The ground-state spin of Fe₇Mn as an 8-site fragment of the face-centred cubic lattice

Sites 1…7 are Fe³⁺ (s = 5/2); site 8 is Mn²⁺ (s = 5/2). H = Σ J Sᵢ·Sⱼ over 11 bonds (model values, cm⁻¹):
J = 10 on 1–4, 1–5, 1–6, 2–4, 2–7, 3–4, 3–7, 4–5, 4–6, 4–7, 7–8
Without diagonalizing, which total spin from 0 to 20 has the least energy E(S)? M is the total Sᶻ.

Bounds, including those in the coupled state's steps, are rounded outwards (lower ones down, upper ones up). Differences and the percentage come from the printed bounds.

Lieb–Mattis fails on the loop 1–4–5–1, with its 3 antiferromagnetic bonds. A best collinear state turns 2, 3, 5, 6, 8 down and frustrates 1–4, 4–7, for an energy −687.5 + 2×125 = −437.5 and |M| = 5.

S(A) sums the spins on the sites A, and a ⊗ b → c gives the sizes of two spins and of their sum. In a coupled state Sᵢ acts as gᵢS(A) (projection theorem), with g = 1 at first. Joining A to B adds the energy K times the product S(A)·S(B), where K = Σ J gᵢgⱼ over the bonds between them:
  Align S(2,3,8) to 15/2: g = 1/3.
  Align S(5,6) to 5: g = 1/2.
  S(2,3,8) with S₇, 15/2 ⊗ 5/2 → 5: product (30 − 63.75 − 8.75)/2 = −21.25, K = 3×10×(1/3) = 10, energy −212.5; g scales by (63.75 − 21.25)/30 = 17/12 and −5/12.
  S₁ with S(5,6), 5/2 ⊗ 5 → 5/2: product (8.75 − 8.75 − 30)/2 = −15, K = 2×10×(1/2) = 10, energy −150; g scales by (8.75 − 15)/8.75 = −5/7 and 12/7.
  S(1,5,6) with S(2,3,7,8), 5/2 ⊗ 5 → 15/2: product (63.75 − 8.75 − 30)/2 = 12.5, K = 0, energy 0; g scales by (8.75 + 12.5)/63.75 = 1/3 and 2/3.
  S(1,2,3,5,6,7,8) with S₄, 15/2 ⊗ 5/2 → 5: product (30 − 63.75 − 8.75)/2 = −21.25, K = 10×(−5/21) + 2×10×(17/54) + 2×10×(2/7) + 10×(−5/18) = 185/27, energy < −145.60.
So min E ≤ −212.5 − 150 − 145.60 = −508.10, with S = 5. A matrix-product state certifies E(5) ≤ −517.41. Any sector with a lower bound above that is out.

Split H − 45M into solvable pieces, whose minima add up to a lower bound. M′ is a piece's own M:
  5 S₁·S(5,6) − 26M′ is least at 5/2 ⊗ 5 → 9/2: 5×(−7) − 26×(9/2) = −152
  3 S₄·S(2,3) − 10.5M′ is least at 5/2 ⊗ 5 → 5/2: 3×(−15) − 10.5×(5/2) = −71.25
  4 S₄·S(5,6) − 3.5M′ is least at 5/2 ⊗ 5 → 5/2: 4×(−15) − 3.5×(5/2) = −68.75
  S₄·S(2,3,5) − 6M′ is least at 5/2 ⊗ 15/2 → 5: −21.25 − 6×5 = −51.25; likewise S₄·S(2,3,6)
  5 S₇·S(2,8) − 22.5M′ is least at 5/2 ⊗ 5 → 7/2: 5×(−11.5) − 22.5×(7/2) = −136.25; likewise S₇·S(3,8)
  2.5 S(1,4,5)² − 9.5M′ is least at spin 3/2: 2.5×3.75 − 9.5×(3/2) = −4.875; likewise S(1,4,6)²
  2.5 S(2,4,7)² is least at spin 1/2: 2.5×0.75 = 1.875; likewise S(3,4,7)²
Bonds in several pieces get their full J: 2×5 = 10 on 1–4, 1–5, 2–7, 4–7, 7–8; 5 + 3 + 2×1 = 10 on 2–4; 5 + 4 + 1 = 10 on 4–5 (and bonds equivalent by symmetry). The pieces' fields total 26 + 2×9.5 = 45 on 1; 22.5 + 10.5 + 2×6 = 45 on 2, 3; 10.5 + 2×9.5 + 2×6 + 3.5 = 45 on 4; 26 + 9.5 + 6 + 3.5 = 45 on 5, 6; 2×22.5 = 45 on 7, 8. Subtract the squares' s(s+1) terms, 262.5. The sum is −152 − 71.25 − 68.75 − 2×51.25 − 2×136.25 − 2×4.875 + 2×1.875 − 262.5 = −935.5, so at M = S, E(S) ≥ −935.5 + 45S. That reaches −517.41 at S ≈ 9.29, and excludes S ≥ 10.

A moment bound minimizes ⟨H⟩ requiring only ⟨O†O⟩ ≥ 0 for spin polynomials O of a given degree (at degree 3, scalars and vectors on connected sites), and that S² acts as S(S+1) in the moments used. Optimality adds two facts about a sector's lowest state: ⟨[H, Sᵢ·Sⱼ×Sₖ]⟩ = 0, and ⟨[O, [H, O]]⟩ ≥ 0 for O = Σ c Sᵢ·Sⱼ. Certified bounds on E(S) (costs are for S = 5), with a dash where one wasn't run:
S | multiplets | degree 1 (17 moments, <0.1 s) ≥ | degree 2 (201, 0.1 s) ≥ | + optimality (201, 0.2 s) ≥ | + degree 3 (725, 1 s) ≥ | trial ≤
0 | 2666 | −505.93 | – | – | – | –
1 | 7700 | −541.13 | −460.82 | – | – | –
2 | 11,900 | −563.04 | −479.23 | – | – | –
3 | 14,875 | −581.60 | −494.80 | – | – | –
4 | 16,429 | −597.14 | −508.01 | −507.69 | −506.24 | −506.13
5 | 16,576 | −609.21 | −518.46 | −518.24 | −517.43 | −517.41
6 | 15,520 | −610.92 | −509.19 | −508.92 | −507.95 | −507.92
7 | 13,600 | −600.72 | −489.64 | – | – | –
8 | 11,200 | −582.11 | −462.30 | – | – | –
9 | 8680 | −556.15 | −428.67 | – | – | –
The spins not listed are already excluded.

Degree 1 removes S = 0; degree 2 removes S = 1 to 4 and 6 to 9. E(5) is enclosed to 0.02 cm⁻¹ (0.0039% of 517.41). So the ground state has S = 5, as the collinear state suggests. The lowest level of another spin lies between −507.95 + 517.41 = 9.46 and −507.92 + 517.43 = 9.51 cm⁻¹ higher.

Uncertified mean ⟨Sᶻᵢ⟩ at M = S = 5 in the last relaxation (trial state in brackets): −1.55 (−1.55) on {1}, 2.23 (2.23) on {2,3}, −1.90 (−1.90) on {4}, 1.86 (1.86) on {5,6}, −1.90 (−1.90) on {7}, 2.17 (2.17) on {8}.